Which solvable potential comes closest to a sum of two powers?

In the continuum in three dimensions, H = −∇² + V(r) (ħ = 1, mass ½), with V(r) = r − 4/r^(3/2). With n radial nodes, bound the levels (n = 0, ℓ = 0), (n = 0, ℓ = 1), (n = 0, ℓ = 2) and (n = 1, ℓ = 1) by pointwise comparison with solvable potentials. Errors, in brackets, are relative to the kinetic energy.

Bounds are rounded outwards (lower ones down, upper ones up). Errors and the gap come from the printed numbers.

Let U be V plus the centrifugal term. If U − W ≥ c everywhere, min–max puts each level above c plus W's level, and U − W ≤ c puts it below. Each c is proved in interval arithmetic, for rounded parameters. Only some of the forms tried are listed. On each side the last is the best, leaving aside any that barely improves on a simpler one. Errors are measured from the middle of the node count's interval.

For n = 0, ℓ = 0, U = r − 4/r^(3/2), and a validated node count gives −76.4 < E < −76.3, with a kinetic energy near 230.
- The Kratzer form, W = s(s − 1)/r² − b/r, has the level −b²/(2n + 2s)². With s = 0.67 and b = 18.2: W = −0.2211/r² − 18.2/r and U − W ≥ 8, tightest at r ≈ 0.012 and 3.9. Adding −(18.2/1.34)² ≈ −184.5 gives E ≥ −177 (44%).
- The Eckart form, W = s(s − 1)α²/sinh²(αr) − bα coth(αr), has the level −b²/(2n + 2s)² − α²(n + s)² if b > 2α(n + s)². With α = 13, s = 0.78 and b = 25.5: W = −29.0004/sinh²(13r) − 331.5 coth(13r) and U − W ≥ 267.7, tightest at r ≈ 0.0094 and 0.089. Adding −(25.5/1.56)² − 10.14² ≈ −370.0 gives E ≥ −103 (12%).
- The oscillator form, W = s(s − 1)/r² + b²r², has the level b(4n + 2s + 1). With s = 1 and b = 5.36: W = 28.7296r² and U − W ≤ −17.9, tightest at r ≈ 0.53. Adding 5.36·3 ≈ 16.1 gives E ≤ −1 (33%).
- From above, the search found no gain from moving s away from 1 in the oscillator form.
The gap is 44%. This is how far the two best curves lie from U:
r | 0.017 | 0.044 | 0.098 | 0.19 | 0.32
probability inside r | 2% | 15% | 50% | 85% | 98%
Eckart, below | 36 | 20 | 0.5 | 21 | 42
oscillator, above | 1787 | 416 | 113 | 31 | 7

For n = 0, ℓ = 1, U = r − 4/r^(3/2) + 2/r², and a validated node count gives 0.801 < E < 0.802, with a kinetic energy near 3.97.
- Kratzer, with s = 1.7 and b = 5.54: W = 1.19/r² − 5.54/r and U − W ≥ 3.336, tightest at r ≈ 1.2. Adding −(5.54/3.4)² ≈ −2.655 gives E ≥ 0.68 (3.1%).
- Oscillator, with s = 2 and b = 0.881: W = 2/r² + 0.776161r² and U − W ≤ −2.347, tightest at r ≈ 1.7. Adding 0.881·5 ≈ 4.405 gives E ≤ 2.06 (32%).
- The trigonometric Rosen–Morse form, W = s(s − 1)α²/sin²(αr) − bα cot(αr), has the level −b²/(2n + 2s)² + α²(n + s)² inside a wall at π/α. With α = 0.42, s = 2 and b = 6.49: W = 0.3528/sin²(0.42r) − 2.7258 cot(0.42r) and U − W ≤ 2.986, tightest at r ≈ 1.1 and 3.7. Adding 0.84² − (6.49/4)² ≈ −1.927 gives E ≤ 1.06 (6.5%).

For n = 0, ℓ = 2, U = r − 4/r^(3/2) + 6/r², and a validated node count gives 3.0393 < E < 3.0394, with a kinetic energy near 2.24.
- Kratzer, with s = 2.89 and b = 7.99: W = 5.4621/r² − 7.99/r and U − W ≥ 4.712, tightest at r ≈ 2.1. Adding −(7.99/5.78)² ≈ −1.911 gives E ≥ 2.80 (11%).
- The Pöschl–Teller form, W = α²s(s − 1)/sinh²(αr) − α²b(b + 1) sech²(αr), has the level −α²(b − s − 2n)² if b > s + 2n. With α = 0.29, s = 2.16 and b = 7.5: W = 0.21072096/sinh²(0.29r) − 5.361375 sech²(0.29r) and U − W ≥ 5.4021, tightest at r ≈ 1.4 and 2.9. Adding −(0.29·5.34)² ≈ −2.3982 gives E ≥ 3.003 (1.6%).
- Oscillator, with s = 3 and b = 0.573: W = 6/r² + 0.328329r² and U − W ≤ −0.563, tightest at r ≈ 2.5. Adding 0.573·7 ≈ 4.011 gives E ≤ 3.45 (18%).
- Trigonometric Rosen–Morse, with α = 0.43, s = 3.02 and b = 6.27: W = 1.12796396/sin²(0.43r) − 2.6961 cot(0.43r) and U − W ≤ 2.4534, tightest at r ≈ 1.4 and 2.9. Adding 1.2986² − (6.27/6.04)² ≈ 0.6088 gives E ≤ 3.063 (1.1%).

For n = 1, ℓ = 1, U = r − 4/r^(3/2) + 2/r², and a validated node count gives 3.216 < E < 3.217, with a kinetic energy near 2.97.
- Kratzer, with s = 1.81 and b = 7.84: W = 1.4661/r² − 7.84/r and U − W ≥ 4.638, tightest at r ≈ 2.0. Adding −(7.84/5.62)² ≈ −1.946 gives E ≥ 2.69 (18%).
- Pöschl–Teller, with α = 0.51, s = 1.01 and b = 4.7: W = 0.00262701/sinh²(0.51r) − 6.968079 sech²(0.51r) and U − W ≥ 3.633, tightest at r ≈ 0.45 and 2.8. Adding −(0.51·1.69)² ≈ −0.743 gives E ≥ 2.89 (11%).
- Oscillator, with s = 2 and b = 0.471: W = 2/r² + 0.221841r² and U − W ≤ 0.236, tightest at r ≈ 3.1. Adding 0.471·9 ≈ 4.239 gives E ≤ 4.48 (43%).
- Trigonometric Rosen–Morse, with α = 0.42, s = 2 and b = 6.48: W = 0.3528/sin²(0.42r) − 2.7216 cot(0.42r) and U − W ≤ 2.978, tightest at r ≈ 1.1 and 3.8. Adding 1.26² − (6.48/6)² ≈ 0.421 gives E ≤ 3.40 (6.2%).

By these comparisons, the step from (n = 0, ℓ = 2) up to (n = 1, ℓ = 1) is between −0.18 and 0.40, which leaves their order open.